Order of two Bloch levels at X in a face-centred cubic lattice with space group F23

A particle in the infinite continuum has H = −∇² + V, with

V = −2 C₁ + 2 C₂ + 0.8 C₃ + 0.4 C₄
C₁ = cos x cos y cos z
C₂ = sin x sin y sin z
C₃ = cos 2x + cos 2y + cos 2z
C₄ = cos(4x + 2z) + cos(4x − 2z) + cyclic

Lengths are in units of a/2π and energies of (2πħ/a)²/2m, for a cube of side a. Reciprocal vectors G = (h, j, l) have integer entries that are all even or all odd, and |G|² = h² + j² + l².

At Bloch vector k = (1, 0, 0), sector A is odd under (x, y, z) → (−x, −y, z) and (−x, y, −z). Sector B is even under (−x, −y, z) and (−x, y, −z). Bound their lowest levels, E_A and E_B, and Δ = E_B − E_A. “+ cyclic” adds the two images, under x → y → z → x, of all the terms before it in its sum.

Bounds are rounded outwards (lower ones down, upper ones up). Percentages, and bounds on Δ for this V, come from the printed numbers.

Term by term V ≥ −(2×1 + 2×1 + 0.8×3 + 0.4×6) = −8.8, and subdividing the cell proves V ≥ v = −6.81.

Sector A has symmetrized waves of kinetic energy 1, 2, 5, …, of which 23 are needed.

function | kinetic energy t | mean square
f₁ = sin x | 1 | 1/2
f₂ = sin y sin z | 2 | 1/4
f₃ = sin x cos 2y | 5 | 1/4
f₄ = sin x cos 2z | 5 | 1/4
f₅ = cos 2x sin y sin z | 6 | 1/8
f₆ = sin 2x cos y cos z | 6 | 1/8
f₇ = sin 3x | 9 | 1/2
f₈ = cos x sin 2y sin 2z | 9 | 1/8
f₉ = sin x cos 2y cos 2z | 9 | 1/8
f₁₀ = sin 3y sin z | 10 | 1/4
f₁₁ = sin y sin 3z | 10 | 1/4
f₁₂ = sin 3x cos 2z | 13 | 1/4
f₁₃ = cos 2x sin 3y sin z | 14 | 1/8
f₁₄ = sin x cos 4y | 17 | 1/4
f₁₅ = cos 4x sin y sin z | 18 | 1/8
f₁₆ = sin 3y sin 3z | 18 | 1/4
f₁₇ = sin x cos 2y cos 4z | 21 | 1/8
f₁₈ = sin 3x cos 4y | 25 | 1/4
f₁₉ = cos 4x sin y sin 3z | 26 | 1/8
f₂₀ = sin y sin 5z | 26 | 1/4
f₂₁ = sin 5x cos 2z | 29 | 1/4
f₂₂ = cos 2x sin 5y sin z | 30 | 1/8
f₂₃ = sin 3y sin 5z | 34 | 1/4

C₁f₁ = (1/2) f₆
C₂f₁ = (1/2) f₂ − (1/2) f₅
C₃f₁ = −(1/2) f₁ + f₃ + f₄ + (1/2) f₇
C₄f₁ = −f₁₂ − f₁₄ + 2 f₁₇ + f₁₈ + f₂₁
Vf₁ = −0.4 f₁ + f₂ + 0.8 f₃ + 0.8 f₄ − f₅ − f₆ + 0.4 f₇ − 0.4 f₁₂ − 0.4 f₁₄ + 0.8 f₁₇ + 0.4 f₁₈ + 0.4 f₂₁
C₁f₂ = (1/4) f₈
C₂f₂ = (1/4) f₁ − (1/4) f₃ − (1/4) f₄ + (1/4) f₉
C₃f₂ = −f₂ + f₅ + (1/2) f₁₀ + (1/2) f₁₁
C₄f₂ = (1/2) f₁₁ − f₁₃ − f₁₅ − (1/2) f₁₆ + f₁₉ − (1/2) f₂₀ + f₂₂ + (1/2) f₂₃
Vf₂ = 0.5 f₁ − 0.8 f₂ − 0.5 f₃ − 0.5 f₄ + 0.8 f₅ − 0.5 f₈ + 0.5 f₉ + 0.4 f₁₀ + 0.6 f₁₁ − 0.4 f₁₃ − 0.4 f₁₅ − 0.2 f₁₆ + 0.4 f₁₉ − 0.2 f₂₀ + 0.4 f₂₂ + 0.2 f₂₃

So f₁ has energy θ = 1 − 0.4 = 0.6, and squared couplings (after normalization) w₂ = 1²/2 = 0.5, w₃ = 0.8²/2 = 0.32, w₄ = 0.8²/2 = 0.32, w₅ = 1²/4 = 0.25, w₆ = 1²/4 = 0.25, w₇ = 0.4² = 0.16, w₁₂ = 0.4²/2 = 0.08, w₁₄ = 0.4²/2 = 0.08, w₁₇ = 0.8²/4 = 0.16, w₁₈ = 0.4²/2 = 0.08 and w₂₁ = 0.4²/2 = 0.08. Orthogonal to f₁ and f₂, H ≥ t + v ≥ 5 − 6.81 = −1.81. So E = −2.39 is a lower bound if the Schur complement of H − E on f₁ and f₂ is nonnegative. Each other function lowers that by at most the product of its couplings over t + v − E, which leaves 1/2 × [[a, b], [b, c]], with
a = 2.99 − 0.64/0.58 − 0.5/1.58 − 0.16/4.58 − 0.08/8.58 − 0.08/12.58 − 0.16/16.58 − 0.08/20.58 − 0.08/24.58 ≥ 1.502
c = 1.795 − 0.25/0.58 − 0.16/1.58 − 0.125/4.58 − 0.26/5.58 − 0.04/9.58 − 0.06/13.58 − 0.06/21.58 − 0.04/25.58 − 0.02/29.58 ≥ 1.175
|b| = |0.5 + 0.4/0.58 + 0.2/1.58| ≤ 1.317
As a > 0 and ac ≥ b², E_A ≥ −2.39. From above, f₁ + u f₂ has energy (0.6 + u + 0.6 u²)/(1 + 0.5 u²), and u = −0.94 gives E_A ≤ 0.14.

Sector B starts at t = 1, 2, 5, …, of which 23 are needed.

function | t | mean square
g₁ = cos x | 1 | 1/2
g₂ = cos y cos z | 2 | 1/4
g₃ = cos x cos 2y | 5 | 1/4
g₄ = cos x cos 2z | 5 | 1/4
g₅ = cos 2x cos y cos z | 6 | 1/8
g₆ = sin 2x sin y sin z | 6 | 1/8
g₇ = cos 3x | 9 | 1/2
g₈ = cos x cos 2y cos 2z | 9 | 1/8
g₉ = sin x sin 2y sin 2z | 9 | 1/8
g₁₀ = cos 3y cos z | 10 | 1/4
g₁₁ = cos y cos 3z | 10 | 1/4
g₁₂ = cos 3x cos 2z | 13 | 1/4
g₁₃ = cos 2x cos 3y cos z | 14 | 1/8
g₁₄ = cos x cos 4y | 17 | 1/4
g₁₅ = cos 4x cos y cos z | 18 | 1/8
g₁₆ = cos 3y cos 3z | 18 | 1/4
g₁₇ = cos x cos 2y cos 4z | 21 | 1/8
g₁₈ = cos 3x cos 4y | 25 | 1/4
g₁₉ = cos 4x cos y cos 3z | 26 | 1/8
g₂₀ = cos y cos 5z | 26 | 1/4
g₂₁ = cos 5x cos 2z | 29 | 1/4
g₂₂ = cos 2x cos 5y cos z | 30 | 1/8
g₂₃ = cos 3y cos 5z | 34 | 1/4

C₁g₁ = (1/2) g₂ + (1/2) g₅
C₂g₁ = (1/2) g₆
C₃g₁ = (1/2) g₁ + g₃ + g₄ + (1/2) g₇
C₄g₁ = g₁₂ + g₁₄ + 2 g₁₇ + g₁₈ + g₂₁
Vg₁ = 0.4 g₁ − g₂ + 0.8 g₃ + 0.8 g₄ − g₅ + g₆ + 0.4 g₇ + 0.4 g₁₂ + 0.4 g₁₄ + 0.8 g₁₇ + 0.4 g₁₈ + 0.4 g₂₁
C₁g₂ = (1/4) g₁ + (1/4) g₃ + (1/4) g₄ + (1/4) g₈
C₂g₂ = (1/4) g₉
C₃g₂ = g₂ + g₅ + (1/2) g₁₀ + (1/2) g₁₁
C₄g₂ = (1/2) g₁₁ + g₁₃ + g₁₅ + (1/2) g₁₆ + g₁₉ + (1/2) g₂₀ + g₂₂ + (1/2) g₂₃
Vg₂ = −0.5 g₁ + 0.8 g₂ − 0.5 g₃ − 0.5 g₄ + 0.8 g₅ − 0.5 g₈ + 0.5 g₉ + 0.4 g₁₀ + 0.6 g₁₁ + 0.4 g₁₃ + 0.4 g₁₅ + 0.2 g₁₆ + 0.4 g₁₉ + 0.2 g₂₀ + 0.4 g₂₂ + 0.2 g₂₃

Here θ = 1 + 0.4 = 1.4, and w₂ = 1²/2 = 0.5, w₃ = 0.8²/2 = 0.32, w₄ = 0.8²/2 = 0.32, w₅ = 1²/4 = 0.25, w₆ = 1²/4 = 0.25, w₇ = 0.4² = 0.16, w₁₂ = 0.4²/2 = 0.08, w₁₄ = 0.4²/2 = 0.08, w₁₇ = 0.8²/4 = 0.16, w₁₈ = 0.4²/2 = 0.08 and w₂₁ = 0.4²/2 = 0.08. Keeping g₁ and g₂, with E = −2.1 below 5 − 6.81:
a = 3.5 − 0.64/0.29 − 0.5/1.29 − 0.16/4.29 − 0.08/8.29 − 0.08/12.29 − 0.16/16.29 − 0.08/20.29 − 0.08/24.29 ≥ 0.834
c = 2.45 − 0.25/0.29 − 0.16/1.29 − 0.125/4.29 − 0.26/5.29 − 0.04/9.29 − 0.06/13.29 − 0.06/21.29 − 0.04/25.29 − 0.02/29.29 ≥ 1.371
|b| = |−0.5 + 0.4/0.29 + 0.2/1.29| ≤ 1.035
As a > 0 and ac ≥ b², E_B ≥ −2.1. From above, g₁ + u g₂ has energy (1.4 − u + 1.4 u²)/(1 + 0.5 u²), and u = 0.59 gives E_B ≤ 1.11.

So far −2.24 ≤ Δ ≤ 3.5, which leaves the order open. Now let P project on a sector's n functions of least kinetic energy, listed above or not. Ritz's upper bound ignores the rest. Schur's lower bound keeps the couplings to them, but lowers V to −6.81 among them. Aronszajn's lowers W = V + 6.81 ≥ 0 to WP(PWP)⁻¹PW, and also bounds the second level, which Temple's inequality needs.

sector | n | Ritz (upper) | Schur | Aronszajn | Temple | (upper − best lower)/splitting | time
A | 1 | 0.60 | −4.91 | −4.83 | no bound | 413% | 5 ms
A | 4 | −0.11 | −1.49 | −1.34 | no bound | 94% | 5 ms
A | 9 | −0.30 | −0.49 | −0.47 | −1.00 | 13% | 6 ms
A | 21 | −0.373 | −0.407 | −0.405 | −0.656 | 2.4% | 9 ms
A | 49 | −0.3968 | −0.3987 | −0.3986 | −0.4249 | 0.14% | 18 ms
A | 113 | −0.398333 | −0.398351 | −0.398351 | −0.398849 | 0.0014% | 56 ms
B | 1 | 1.40 | −4.90 | −4.83 | no bound | 474% | 5 ms
B | 4 | 1.06 | −1.05 | −0.97 | no bound | 155% | 5 ms
B | 9 | 0.949 | 0.868 | 0.872 | 0.548 | 5.9% | 6 ms
B | 21 | 0.931 | 0.908 | 0.908 | 0.720 | 1.8% | 9 ms
B | 49 | 0.91563 | 0.91508 | 0.91508 | 0.90607 | 0.042% | 16 ms
B | 113 | 0.9151865 | 0.9151802 | 0.9151802 | 0.9149753 | 0.00048% | 38 ms

Hence 1.3135132 ≤ Δ ≤ 1.3135375, and A is lower. Among all the levels at this k (uncertified), E_A is band 1 and E_B is band 2.

First-order perturbation theory gives Δ = 0.8. Second order gives 0.6 − 0.5/1 − 0.64/4 − 0.5/5 − 0.16/8 − 0.08/12 − 0.08/16 − 0.16/20 − 0.08/24 − 0.08/28 ≈ −0.206 for A, which is provably too high, by about 15% of |Δ|. For B it gives 1.4 − 0.5/1 − 0.64/4 − 0.5/5 − 0.16/8 − 0.08/12 − 0.08/16 − 0.16/20 − 0.08/24 − 0.08/28 ≈ 0.594, which is provably too low, by about 24% of |Δ|.

With λV in place of V, second order predicts Δ ≈ 0.8 λ.

λ | predicted | certified Δ
−1 | −0.800 | [−1.32, −1.31]
0.25 | 0.200 | [0.214, 0.215]
0.5 | 0.400 | [0.499, 0.500]
1 | 0.800 | [1.31, 1.32]
2 | 1.60 | [3.46, 3.47]
4 | 3.20 | [7.65, 7.66]